The Ca–B spin correlation in CaB from energy bounds alone

CaB has a bond of 2.69 Å, with z pointing from Ca to B. Ĥ is the Coulomb Hamiltonian of 5 electrons (20 more are frozen) in 8 orbitals: 7σ² 8σ² 3π¹ of Hartree–Fock (ROHF) in cc-pVTZ, and the 5 virtual combinations closest to the ANO-RCC-MB space. Its rounded integrals define a finite-basis problem, not the continuum one. Energies are in mEh, with totals counted from E(ROHF) = −701.277 Eh. The spin-averaged Fock levels are 7σ −507 (84% on B), 8σ −191 (74% on Ca), 3π −90/28, 9σ 35, 4π 70/132 and 10σ 181 (61% on Ca). Percentages are uncertified weights of orbitals on atoms and, below, of vectors in excitations i → a of the ROHF determinant (only the largest are listed).

ψ is the lowest of 252 ²B₁ states (in C₂v), and A is the Ca–B spin correlation, the scalar product of the valence spins on the two atoms. Operators are projected on these states. Atomic orbitals are the valence ANO-RCC-MB functions, projected on the active orbitals and Löwdin-orthogonalized. Enclose ⟨A⟩ in ψ from the concavity of the lowest energy of Ĥ + λA, using a sharp floor under the second level and these trial states, found anew at each λ in fixed orbitals: configuration interaction truncated by excitation rank. Bounds are rounded outwards. Widths are taken from the printed bounds; other table entries, intermediate steps and diagnostics use unrounded values.

As exceptions, the worked example's bounds on ⟨A⟩, its δ and each λ* come from the printed numbers. The Ritz bound U is rounded up, and Temple's L down.

The ROHF value is −0.396. A's spectrum lies between A₋ = −2.5 and A₊ = 0. With ψ as a trial state, the lowest ²B₁ level of Ĥ + λ(A + 0.4) obeys E₀(λ) ≤ E₀(0) + λ(⟨A⟩ + 0.4). So ⟨A⟩ is enclosed by a Ritz bound U ≥ E₀(0) and Temple's L = E − σ²/(β − E) ≤ E₀(±λ), where E and σ are a trial state's mean energy and spread. β is the second level (at λ = 0, 63% 8σ → 9σ) rounded down, and is proved by an untimed Cholesky factorization after lifting the lowest state. λ is in mEh.

CISDTQ (233 functions) has U = −69.12. At λ = 20, L = −77.699 − 8.9846²/(−20 + 77.699) ≈ −79.10, so ⟨A⟩ ≥ −0.4 + (−79.10 + 69.12)/20 ≈ −0.90. At λ = −20, L = −64.057 − 7.6212²/(−5 + 64.057) ≈ −65.05, so ⟨A⟩ ≤ −0.4 + (−69.12 + 65.05)/20 ≈ −0.60.
λ | E | σ | β | L | ⟨A⟩
−100 | −66.14 | 4.18 | 3 | −66.40 | ≤ −0.42
−50 | −61.62 | 6.10 | 1 | −62.22 | ≤ −0.53
−20 | −64.06 | 7.62 | −5 | −65.05 | ≤ −0.60
−10 | −66.19 | 8.10 | −8 | −67.32 | ≤ −0.58
0 | −69.13 | 8.50 | −12 | −70.40 | –
10 | −72.95 | 8.81 | −16 | −74.31 | ≥ −0.92
20 | −77.70 | 8.98 | −20 | −79.10 | ≥ −0.90
50 | −97.82 | 8.62 | −37 | −99.04 | ≥ −1.00
100 | −149.42 | 6.27 | −78 | −149.98 | ≥ −1.21

Summed over excited states, the uncertified curvature −E₀″(0) is χ = 2×0.146²/58 (63% 8σ → 9σ) + 2×0.382²/83 (32% 8σ → 9σ) + 2×0.382²/138 (25% 8σ → 9σ) + 2×0.269²/216 (31% 8σ → 10σ) + … ≈ 0.00879. If the uncertainty δ = U − L(0) = 1.28 and χ stayed constant, ±λ would give a width of 2δ/λ + χλ, which is least, 0.30, at λ* = √(2.56/0.00879) ≈ 17. Of the actual 0.30, rounding aside, about 59% comes from curvature, 38% from the errors of L and the rest from the error of U.

For each trial space, trying round λ in a range set by λ*, the excitation gap and A's spread, and with the width in units of 0.341, the distance from ROHF's −0.396 to the uncertified true −0.737:
trial | dimension | ms each | δ | λ* | best λ tried | lower | upper | width
ROHF | 1 | <0.1 | no bound, as E > β | – | – | – | – | –
CIS | 10 | 0.1 | no bound, as E > β | – | – | – | – | –
CISD | 60 | 0.2 | 74 | 130 | ±100 | A₋ | A₊ | 7.3
CISDT | 154 | 0.8 | 51 | 110 | ±100 | −1.8 | 0.0 | 5.3
CISDTQ | 233 | 2 | 1.3 | 17 | ±20 | −0.90 | −0.60 | 0.88

The ROHF value, −0.396, is first excluded by CISDTQ, and that proves that correlation in this space lowers ⟨A⟩ by 0.20 to 0.51. ⟨A⟩ is negative, as CISDTQ is the first to prove.

Varying Ca–B, with new orbitals but λ kept near its best value above, CISDTQ gives:
Ca–B | ROHF value | β − U | δ | λ | lower | upper
2.30 Å | −0.51 | 58 | 1.2 | ±20 | −1.05 | −0.78
2.69 Å | −0.4 | 57 | 1.3 | ±20 | −0.90 | −0.60
3.10 Å | −0.26 | 57 | 0.68 | ±10 | −0.60 | −0.37
3.60 Å | −0.14 | 58 | 0.15 | ±10 | −0.242 | −0.169
4.30 Å | −0.05 | 63 | 0.013 | ±10 | −0.0568 | −0.0471